A Delsarte–Yudin test of a regular simplex with 9 vertices with all antipodes as a ground state of 1/r⁴ on S⁷

N = 18 classical particles lie on the unit sphere in ℝ⁸, and r is the chord between two. The energy E sums 1/r⁴ over all 153 pairs, and E₀ is its minimum. The candidate is the vectors in ℝ⁹ with 1 entry 8 and 8 entries −1, normalized, in the hyperplane of zero sum, together with their negatives.

Bounds are rounded outwards (lower ones down, upper ones up). Unlike other decimals, differences from a bound (also as percentages) use its printed value.

Each has squared length 72. Moving j of the positive entries, in C(1, j) C(8, j) ways, lowers the dot product by 81j, so the inner product of the unit vectors is 1 − (9/8)j. The negatives repeat each count with the opposite sign.

With t = x·y = 1 − r²/2, a pair has f(t) = 1/(2 − 2t)². The zonal polynomials of S⁷ are P₁ = t, P₂ = (8t² − 1)/7, P₃ = (10t³ − 3t)/7, P₄ = (40t⁴ − 20t² + 1)/21, … Decimals are calculated from unrounded values, and then rounded.
t | partners n | f | P₂ | P₃ | P₄
−1 | 1 | 1/16 | 1 | −1 | 1
−1/8 | 8 | 16/81 | −1/8 | 13/256 | 17/512
1/8 | 8 | 16/49 | −1/8 | −13/256 | 17/512
So E/N = ½ Σ n f = 270209/127008. The candidate's structure factors S_k = 1 + Σ n P_k are S₁ = 0, S₂ = 0, S₃ = 0, S₄ = 81/32, so it's a 3-design. Any configuration's S_k are sums of squares, and for h = Σ c_k P_k,
2E/N = 18c₀ − h(1) + Σ n (f − h) + Σ_(k≥1) c_k S_k.
A bound needs h ≤ f and c₁, c₂, … ≥ 0.

Interpolating f at its own −1, −1/8, −1/8, 1/8, 1/8 gives Newton coefficients 1/16, 25/162, 164/729, 13792/35721, 147200/250047, and h = 4297/11664 + (145408/178605) P₁ + (33329/35721) P₂ + (131072/178605) P₃ + (3680/11907) P₄. It proves E₀/N ≥ 1.7363, and misses the candidate by (c₄S₄)/2 ≈ 0.391.

In an ideal 3-design, the 17 partners would have Σt = −1, Σt² = 5/4, Σt³ = −1. Gauss quadrature puts them at the roots of 36t² + 28t − 1, that is at −0.812, 0.0342, with weights 1.87, 15.13. Let h touch f nearby. The divided differences of f at −13/16, −13/16, 1/20, 1/20 are
order 0: 64/841, 64/841, 100/361, 100/361
order 1: 2048/24389, 70720/303601, 4000/6859
order 2: 0.172713, 0.406073
order 3: 0.270562
Newton's products expand as
t + 13/16 = 13/16 + P₁
(t + 13/16)² = 201/256 + (13/8) P₁ + (7/8) P₂
(t + 13/16)²(t − 1/20) = 839/5120 + (225/256) P₁ + (441/320) P₂ + (7/10) P₃
So h = 0.32427 + 0.60243 P₁ + 0.523993 P₂ + 0.189394 P₃. The slack f − h = (25600/167284151)(t + 13/16)²(t − 1/20)²(2319 − 1768t)/(1 − t)² is nonnegative on [−1, 1). Hence E₀/N ≥ (18c₀ − h(1))/2 ≈ (18 × 0.32427 − 497932/303601)/2, and
2.0983 ≤ E₀/N ≤ 2.1275.

These bounds differ by 0.0292, which is 1.4% of the 2.12 saved over random positions. Of the slack, 10.4% comes from t = −1, 61.1% from t = −1/8 and 28.5% from t = 1/8. The best of 100 numerical descents has the candidate's energy, to 0.01% of the gap, so its optimality is left open here.

Lower degrees give 1.89 (degree 1, contacts at −0.059) and 2.071 (degree 2, contacts at −1, 0.016).